Proving the ground-state spin of a dimer of edge-sharing t₂g ions with three electrons as the crystal field varies

The cluster has six orbitals and three electrons, with model parameters in eV:
- ion A: orbitals xz, yz and xy at ε = 0, with xz and yz raised by 0.5; U = 2, J = 0.3
- ion B: orbitals xz, yz and xy at ε = −2, with xz and yz raised by 0.5; U = 2, J = 0.3
Each atom has Σ εᵢnᵢ + U Σ nᵢ↑nᵢ↓, plus Kanamori's (U − 5J/2)nᵢnⱼ − 2J Sᵢ·Sⱼ + J(c†ᵢ↑c†ᵢ↓cⱼ↓cⱼ↑ + h.c.) for each pair of its orbitals. The hopping −t Σσ (c†ᵢσ cⱼσ + h.c.) has t = 0.8 for A(xy)–B(xy); t = −0.2 for A(xz)–B(yz) and A(yz)–B(xz).

Let H(λ) be this Hamiltonian with λ eV added to the levels of A(xy) and B(xy). E(S) is the finite model's lowest energy with three electrons and total spin S. Which spin is lowest at each point of 0 ≤ λ ≤ 2?

Lower bounds are rounded down, intervals where the spin is proved are rounded inwards, and those that contain a crossing outwards. Percentages come from the printed intervals.

Values on a grid prove nothing in between, but each E is a minimum of functions linear in λ, and so is concave. It therefore lies above the chord through any two lower bounds, between their points, and below the straight line ⟨H(λ)⟩ of any one trial state, whose slope is that state's occupation of the raised orbitals. The lower bounds below come from verified Cholesky factorizations (the numbers of multiplets are 70 for S = 1/2 and 20 for S = 3/2; 0.07 s in all), and the lines from the lowest state at each point, rounded upwards.

λ | E(1/2) ≥ | line above E(1/2) | E(3/2) ≥ | line above E(3/2)
0 | −3.2615 | −3.2614 + 1.9949λ | −2.7310 | −2.7309 + 1.0001λ
0.6 | −2.0669 | −3.2565 + 1.9829λ | −2.1310 | −2.7309 + 1.0001λ
1 | −1.4880 | −1.5276 + 0.0397λ | −1.7310 | −2.7309 + 1.0001λ
1.3 | −1.4847 | −1.4888 + 0.0033λ | −1.4310 | −2.7309 + 1.0001λ
1.5 | −1.4843 | −1.4866 + 0.0016λ | −1.4199 | −1.4198 + 0.0001λ
2 | −1.4838 | −1.4849 + 0.0006λ | −1.4199 | −1.4198 + 0.0001λ

Between λ = 1.3 and 1, the chord under E(3/2) minus the line −1.4888 + 0.0033λ above E(1/2) goes from 0.05351 to −0.2455, which gives S = 1/2 from 1.3 down to 1.2464. Between λ = 1 and 1.3, the chord under E(1/2) minus the line −2.7309 + 1.0001λ above E(3/2) goes from 0.2428 to −0.05393, which gives S = 3/2 from 1 up to 1.2454. The points were chosen one at a time, each near the middle of a long stretch that was still open. Using every interval's chords and the lines from its two ends, they decide this much:

point added | proved | share of the range left open
0 and 2 | S = 1/2 on (0, 0.39) and (1.91, 2) | 76%
1 | S = 1/2 on (0, 0.53) and (1.8, 2); S = 3/2 on (0.69, 1.24) | 36%
1.5 | S = 1/2 on (0, 0.53) and (1.4, 2); S = 3/2 on (0.69, 1.24) | 16%
0.6 | S = 1/2 on (0, 0.53) and (1.4, 2); S = 3/2 on (0.54, 1.24) | 8.5%
1.3 | S = 1/2 on (0, 0.5346) and (1.2464, 2); S = 3/2 on (0.5355, 1.2454) | 0.095%

The doublet and the quartet cross somewhere in 0.5346 ≤ λ ≤ 0.5355. At λ = 0.6 their lines' slopes are 1.9829 and 1.0001, so raising λ favours the quartet. The quartet and the doublet cross somewhere in 1.2454 ≤ λ ≤ 1.2464. At λ = 1.3 their lines' slopes are 1.0001 and 0.0033, so raising λ favours the doublet.